A ground-state bootstrap for a spin-½ chain with XXX, XZ and ZZ terms

Each site n ∈ ℤ has a spin ½, with Pauli matrices Xₙ, Yₙ, Zₙ, and

H = Σₙ [XₙXₙ₊₁Xₙ₊₂ − XₙZₙ₊₁ − ZₙZₙ₊₁].

Without a trial state, bound ⟨XₙXₙ₊₁⟩ and the energy per site, e, in every translation-invariant ground state.

Bounds are rounded outwards (lower ones down, upper ones up). Widths and percentages come from the printed bounds.

A ground state is stationary and no local operator A can lower its energy, so ⟨[H, A]⟩ = 0 and ⟨A†[H, A]⟩ ≥ 0. Here

[H, Xₙ] = 2i(−Xₙ₋₁Yₙ − Zₙ₋₁Yₙ − YₙZₙ₊₁),
[H, Yₙ] = 2i(Xₙ₋₁Xₙ + Zₙ₋₁Xₙ + XₙZₙ₊₁ − ZₙZₙ₊₁ + Xₙ₋₂Xₙ₋₁Zₙ + Xₙ₋₁ZₙXₙ₊₁ + ZₙXₙ₊₁Xₙ₊₂),
[H, Zₙ] = 2i(YₙZₙ₊₁ − Xₙ₋₂Xₙ₋₁Yₙ − Xₙ₋₁YₙXₙ₊₁ − YₙXₙ₊₁Xₙ₊₂).

A semidefinite program over locally translation-invariant density matrices on four spins gives only ⟨XₙXₙ₊₁⟩ ≥ −1. Each line adds one equation, or the real part of one inequality, rescaled and with its strings translated to the origin. It was picked for its gain and brevity, from up to 12 violated ones tried at that step. Its value at the previous optimum and the program's new bound follow.
- A = 2Z₁ + X₂ − 2iY₁Z₂: ⟨4X₁X₂ + 17X₁Z₂ + 4Y₁Y₂ − 4Z₁X₂ + 10Z₁Z₂ − 20X₁X₂X₃ + 8X₁X₂Z₄⟩ ≥ 8 (was −4.00), and now ⟨XₙXₙ₊₁⟩ ≥ −0.805.
- A = Y₁: ⟨X₁X₂ + X₁Z₂ + Z₁X₂ − Z₁Z₂ + X₁X₂Z₃ + X₁Z₂X₃ + Z₁X₂X₃⟩ = 0 (was −0.79), and now ⟨XₙXₙ₊₁⟩ ≥ −0.748.
- A = X₁Y₂X₃: ⟨Z₁ + X₁X₂ + X₁Z₂X₄ + X₁Z₃X₄ − X₁Y₂Y₃X₄ − X₁Y₂Y₃Z₄ − Z₁Y₂Y₃X₄⟩ = 0 (was −1.34), and now ⟨XₙXₙ₊₁⟩ ≥ −0.716.
- A = X₁ − 2X₂ − 2iZ₁Y₂: ⟨4X₁X₂ + 9X₁Z₂ + 4Y₁Y₂ + 18Z₁Z₂ − 8Z₁Z₃ − 8X₁X₂X₃⟩ ≥ 8 (was 4.56), and now ⟨XₙXₙ₊₁⟩ ≥ −0.674.

Starting afresh from ⟨XₙXₙ₊₁⟩ ≤ 1:
- A = X₁Y₂X₃: ⟨Z₁ + X₁X₂ + X₁Z₂X₄ + X₁Z₃X₄ − X₁Y₂Y₃X₄ − X₁Y₂Y₃Z₄ − Z₁Y₂Y₃X₄⟩ = 0 (was 1.00), and now ⟨XₙXₙ₊₁⟩ ≤ 0.949.
- A = Z₁ + iY₁X₂ + 2Z₁X₂: ⟨2X₁ + 6X₁X₂ − X₁Z₂ − 5Z₁Z₂ + 4X₁X₃ + 9X₁X₂X₃ − 2X₁Z₂Z₃ + X₁X₂X₄ + 2X₁X₂X₃X₄⟩ ≤ 0 (was 13.75), and now ⟨XₙXₙ₊₁⟩ ≤ 0.935.
- A = 2X₂ + iX₁Y₂ + iZ₁Y₂: ⟨X₁X₂ − 9X₁Z₂ + Z₁X₂ − 13Z₁Z₂ + 4X₁Z₃ + 4Z₁Z₃ + 5X₁X₂X₃ − X₁X₂Z₃ + X₁Z₂X₃ + Z₁X₂X₃⟩ ≤ −8 (was −3.97), and now ⟨XₙXₙ₊₁⟩ ≤ 0.811.
- A = Y₁X₂: ⟨X₁Z₂ + Z₁X₃ + X₁X₂X₃ − Y₁Y₂Z₃ + Z₁X₂X₃ + X₁X₂Z₃X₄⟩ = 0 (was −0.35), and now ⟨XₙXₙ₊₁⟩ ≤ 0.765.

Starting afresh from e ≤ 1.558:
- A = Y₁ − 3iX₁Z₂: ⟨10X₁Z₂ + 10Z₁Z₂ − 3X₁Z₃ − 3Z₁Z₃ − 15X₁X₂X₃ − 3X₁Y₂Y₃ − 3Y₁Y₂X₃⟩ ≥ 3 (was −23.39), and now e ≤ 0.240.
- A = 2X₂ + iX₁Y₂ + iZ₁Y₂: ⟨X₁X₂ − 9X₁Z₂ + Z₁X₂ − 13Z₁Z₂ + 4X₁Z₃ + 4Z₁Z₃ + 5X₁X₂X₃ − X₁X₂Z₃ + X₁Z₂X₃ + Z₁X₂X₃⟩ ≤ −8 (was 6.69), and now e ≤ −0.327.
- A = X₁X₂ − Y₁Y₂ − Z₁X₂: ⟨X₁X₂ + 3X₁Z₂ + Z₁X₂ + 5Z₁Z₂ + 4X₁Z₃ + 4Z₁Z₃ − 5X₁X₂X₃ − X₁X₂Z₃ − X₁Z₂X₃ − Z₁X₂X₃ − 2X₁X₂Z₄⟩ ≥ 0 (was −3.29), and now e ≤ −0.378.

The state may be averaged over complex conjugation and over the Pauli strings that commute with H, which settles many equations. With the remaining ones that fit the window (for single strings A within it), and the inequalities of all A on k adjacent spins, the bounds are as follows. Widths are those of e, relative to the estimate |e| ≈ 1.47811 from the trial state below.

spins | k | equations | ⟨XₙXₙ₊₁⟩ | e | width / |e| | time
3 | 1 | 1 | −0.820 to 0.877 | −2.098 to 0.101 | 149% | 0.06 s
4 | 2 | 6 | −0.552 to 0.638 | −1.566 to −0.642 | 63% | 0.1 s
5 | 3 | 28 | −0.378 to 0.585 | −1.5530 to −0.953 | 41% | 2 s
6 | 3 | 120 | −0.327 to 0.560 | −1.5530 to −0.983 | 39% | 24 s

A matrix-product state of bond dimension 32 has ⟨XₙXₙ₊₁⟩ = 0.5370 and proves e ≤ −1.47811. On five spins:

conditions | ⟨XₙXₙ₊₁⟩
equations only | −0.634 to 0.767
equations, k = 1 | −0.629 to 0.625
equations, k = 2 | −0.461 to 0.598
equations, k = 3 | −0.378 to 0.585
e ≤ −1.47811 only | −0.347 to 0.681
equations, k = 3, e ≤ −1.47811 | −0.247 to 0.563

On five spins positivity alone gives e ≥ −1.5539, and commutators raise that to −1.5530, closing about 1% of its gap to −1.47811. Without a trial state, the best bounds are −0.327 ≤ ⟨XₙXₙ₊₁⟩ ≤ 0.560 and −1.5530 ≤ e ≤ −0.983. They come from the first table's row for six spins. The programs' certificates are not printed.